The magnetization curve of the spin-½ Heisenberg meta-phenylene chain

Each cell n ∈ ℤ has spins aₙ, bₙ, cₙ, dₙ, fₙ and gₙ of length ½ (ħ = 1), and

H = H₀ − h Sᶻ_total, with H₀ = Σₙ [aₙ·bₙ + bₙ·cₙ + cₙ·fₙ + fₙ·gₙ + aₙ·dₙ + dₙ·gₙ + gₙ·aₙ₊₁].

Bound M, the ground state's Sᶻ per cell, for h ≥ 0.

Bounds on energies, M and h are rounded outwards (lower ones down, upper ones up). Widths come from the printed bounds.

Let e(h) be the ground-state energy per cell. At h = 0.4, the translates of

K = a₁·b₁ + b₁·c₁ + c₁·f₁ + f₁·g₁ + a₁·d₁ + d₁·g₁ + g₁·a₂ − 0.5 aᶻ₁ + 0.1 aᶻ₂ − 0.4 bᶻ₁ − 0.4 cᶻ₁ − 0.4 dᶻ₁ − 0.4 fᶻ₁ − 0.4 gᶻ₁

add up to H. The lowest sectors of K begin at −1.790 for total Sᶻ = −3/2 (21 states), −3.050 for −½ (35), −3.1294 for ½ (35) and −2.600 for 3/2 (21). So e(0.4) ≥ −3.130.

Below, L ≤ e comes in the same way from clusters of up to ten spins, with the best added operator that cancels between translates. These are separate certificates, which are not printed, and L(0.4) = −2.951 improves on the bound from K. A matrix-product state with ⟨H₀⟩ ≤ ε and magnetization m (both rounded safely) gives e ≤ U = ε − hm, rounded up. Reversing all spins shows that M ≥ 0 for h > 0. A ground state at h is a trial state at h′, so (h′ − h)M ≤ U(h) − L(h′), and the best h′ on each side gives the last column. A cluster certificate proves M = 3 for h > 2.534.

h | ε | m | U | L | proved M
0 | −2.906 | 0 | −2.906 | −2.93 | within ±0.12
0.2 | −2.906 | 0 | −2.906 | −2.934 | 0 to 0.23
0.4 | −2.8782 | 0.07 | −2.9062 | −2.951 | 0 to 0.57
0.6 | −2.6893 | 0.4617 | −2.9663 | −3.019 | 0.08 to 0.81
0.8 | −2.5441 | 0.671 | −3.0809 | −3.137 | 0.32 to 0.98
1 | −2.3834 | 0.8493 | −3.2327 | −3.287 | 0.53 to 1.14
1.2 | −2.224 | 1 | −3.424 | −3.47 | 0.71 to 1.29
1.4 | −1.9949 | 1.1695 | −3.6322 | −3.685 | 0.86 to 1.53
1.6 | −1.5256 | 1.4817 | −3.8963 | −3.937 | 1.06 to 1.89
1.8 | −0.8623 | 1.8706 | −4.2293 | −4.274 | 1.46 to 2.06
2 | −0.6273 | 2 | −4.6273 | −4.656 | 1.76 to 2.13
2.2 | −0.3042 | 2.1485 | −5.0309 | −5.052 | 1.89 to 2.45
2.4 | 0.486 | 2.4922 | −5.4952 | −5.52 | 2.21 to 2.78
2.6 | 1.75 | 3 | −6.05 | −6.05 | 3

The trial states stay at m ≈ 0 from h = 0 to 0.2, but with U − L up to 0.028 there, M is held only loosely. The trial state at h = 0 has, averaged over n, ⟨aₙ·bₙ⟩ = −0.431, ⟨bₙ·cₙ⟩ = −0.469, ⟨cₙ·fₙ⟩ = −0.469, ⟨fₙ·gₙ⟩ = −0.431, ⟨aₙ·dₙ⟩ = −0.442, ⟨dₙ·gₙ⟩ = −0.442 and ⟨gₙ·aₙ₊₁⟩ = −0.221.

At h = 0.2, the rows 0 and 0.4 give (−2.93 + 2.906)/0.2 ≤ M ≤ (−2.906 + 2.951)/0.2. That interval depends on the cluster (a run of sites in the order a₁, b₁, c₁, d₁, f₁, g₁, a₂, …) as follows. The row a₁…a₂ beats the −3.130 of K on the same cluster, because K has only simple weights and no other added operator.

best of up to three clusters of each length, by the sum of both L | L(0) | L(0.4) | M(0.2) | width, as a part of saturation | time
a₁…a₂ | −3.045 | −3.127 | 0 to 1.11 | 37% | 0.1 s
a₁…b₂ | −3.045 | −3.086 | 0 to 0.90 | 30% | 0.3 s
b₁…d₂ | −2.992 | −3.054 | 0 to 0.74 | 25% | 1 s
first table (up to 10 spins) | −2.93 | −2.951 | 0 to 0.23 | 7.7% | 6 s

The rounded table can't prove an exactly flat plateau, but it limits how wide one can be. A state of magnetization M has ⟨H₀⟩ ≥ L + hM for every row of the first table. To be a ground state it must lie at or below every trial energy, which is possible only between the fields listed here for chosen values of M.

M | ⟨H₀⟩ ≥ | lowest h | highest h
0 | −2.93 | 0 | (−2.6893 + 2.93)/0.4617 ≤ 0.53
1 | −2.27 | (−2.27 + 2.5441)/(1 − 0.671) ≥ 0.83 | (−1.5256 + 2.27)/(1.4817 − 1) ≤ 1.55
2 | −0.652 | (−0.652 + 1.5256)/(2 − 1.4817) ≥ 1.68 | (0.486 + 0.652)/(2.4922 − 2) ≤ 2.32